Sum-rule bounds on the π polarizability of 4-borylpyridine

4-Borylpyridine, C₅H₆BN, is the planar ring N–CH–CH–C(BH₂)–CH–CH, numbered 1 to 6 in that order, with B7 on C4. The ring atoms lie on a circle in the yz plane, with z pointing from its centre to N1 and numbers increasing from +z towards +y, and outside bonds are radial (120° angles within substituents). Its bonds, and their symmetric copies, are N1–C2 = 1.33, C2–C3 = 1.40, C3–C4 = 1.41, C4–B7 = 1.55, C–H = 1.09 and B–H = 1.19 Å. Ĥ is the Coulomb Hamiltonian of 6 π electrons (42 more are frozen) in 7 orbitals: π₁² π₂² π₃² of Hartree–Fock (RHF) in cc-pVDZ, and the 4 virtual π combinations closest to the STO-3G space. Its rounded integrals define a finite-basis problem, not the continuum one. Energies are in Eh, with totals counted from E(RHF) = −271.967 Eh. The Fock levels are π₁ −0.541 (28% on N1), π₂ −0.385 (37% on C4), π₃ −0.348, π₄ 0.133 (47% on B7), π₅ 0.224, π₆ 0.291 (41% on B7) and π₇ 0.461 (24% on C4). Percentages are uncertified weights of orbitals on atoms and, below, of vectors in excitations i → a of the RHF determinant (only the largest are listed).

ψ is the lowest of 260 ¹A₁ states (in C₂v). An excited state n, at ω above it, has strength s = |⟨n|Z|ψ⟩|², where Z sums the electrons' coordinates. Bound α_zz = 2Σs/ω, and likewise α_yy, in atomic units, from the sums m_k = Σsωᵏ, which are expectation values in ψ, and a sharp floor under ω. Bounds are rounded outwards. Widths are taken from the printed bounds; other table entries, intermediate steps and diagnostics use unrounded values.

Z takes ψ into 259 excited ¹A₁ states, as 52% π₂ → π₄ and 37% π₃ → π₅. The lowest (85% π₂ → π₄) has ω ≥ Δ = 0.335. Both ψ and Δ come from an untimed diagonalization, and are then verified. The sums are m₀ = 5.44367, m₁ = 2.15813, m₂ = 0.892210 and m₃ = 0.394570. Putting every ω at Δ gives Unsöld's α_zz ≤ 2m₀/Δ = 10.887/0.335 ≈ 32.5. The mean is a₁ = m₁/m₀ = 0.39645, so by convexity α_zz ≥ 10.887/0.39645 ≈ 27.4. With the variance b₁² = m₂/m₀ − a₁² ≈ 0.00673, the worst case is a 2×2 matrix with elements a₁, b₁ and a* that has one level at Δ. That needs a* = 0.335 + 0.00673/(0.39645 − 0.335) ≈ 0.4445, so α_zz ≤ 10.887/(0.39645 − 0.00673/0.4445) ≈ 28.6. From m₃ the true element is a₂ ≈ 0.7192, and 10.887/(0.39645 − 0.00673/0.7192) ≈ 28.12 is a lower bound again. In general the sums through m_2k fix k Lanczos steps, and α_zz = 2m₀/(a₁ − b₁²/(a₂ − b₂²/…)). As the derivatives of 1/ω alternate in sign, this is too low when cut off after a_k (Gauss), and too high when closed by the a* that puts a pole at Δ (Radau):
k | a_k | b_k | a* | α_zz ≥ | ≤ | width/middle
1 | 0.3964 | 0.08202 | 0.4445 | 27.4 | 28.6 | 4.3%
2 | 0.7192 | 0.2986 | 0.6596 | 28.12 | 28.29 | 0.60%
3 | 0.8881 | 0.3521 | 0.8774 | 28.236 | 28.262 | 0.092%
4 | 1.219 | 0.4242 | 0.8619 | 28.2535 | 28.2578 | 0.015%

The 4 steps take 0.2 ms. At k = 2, Gauss puts the rounded strengths 5.148 at 0.377 and 0.295 at 0.739, and Radau 2.673 at 0.335, 2.714 at 0.445 and 0.056 at 0.996. The uncertified spectrum's main lines are 2.15 at 0.335 (85% π₂ → π₄), 2.16 at 0.398 (80% π₃ → π₅) and 0.943 at 0.475 (58% π₂ → π₆). Radau's pole at Δ gives 56% of its bound, and the real level 45% of α_zz. The upper side has 17% of the unrounded slack. The oscillator strengths sum to 2m₁ = 4.32, against 6 active electrons.

Y takes ψ into 230 excited ¹B₂ states, as 38% π₂ → π₅, 32% π₃ → π₄ and 20% π₃ → π₆. The lowest (51% π₃ → π₄) has ω ≥ Δ = 0.226. Here m₀ = 4.327, so α_yy ≤ 8.654/0.226 ≈ 38.3, and then:
k | a_k | b_k | a* | α_yy ≥ | ≤ | width/middle
1 | 0.4360 | 0.09380 | 0.2679 | 19.8 | 21.5 | 8.2%
2 | 0.7003 | 0.3500 | 0.5093 | 20.43 | 20.76 | 1.6%
3 | 0.7558 | 0.3906 | 0.8449 | 20.620 | 20.705 | 0.41%
4 | 1.195 | 0.4261 | 0.7451 | 20.673 | 20.692 | 0.092%

By each table's last row, the difference α_zz − α_yy lies in [7.5615, 7.5848], and its sign is settled at k = 1. At a frequency ν < 0.335, 2/ω becomes 1/(ω − ν) + 1/(ω + ν). At k = 4, the ν² coefficient of α_zz lies in [201.69, 202.25], and α_zz(ν) in:
ν | k = 1 | k = 2 | k = 4
0.1 | [29.3, 31.0] | [30.21, 30.50] | [30.435, 30.448]
0.2 | [36.8, 41.6] | [38.9, 40.3] | [39.86, 39.99]
0.3 | [64.2, 117.1] | [75.5, 103.2] | [90.1, 98.5]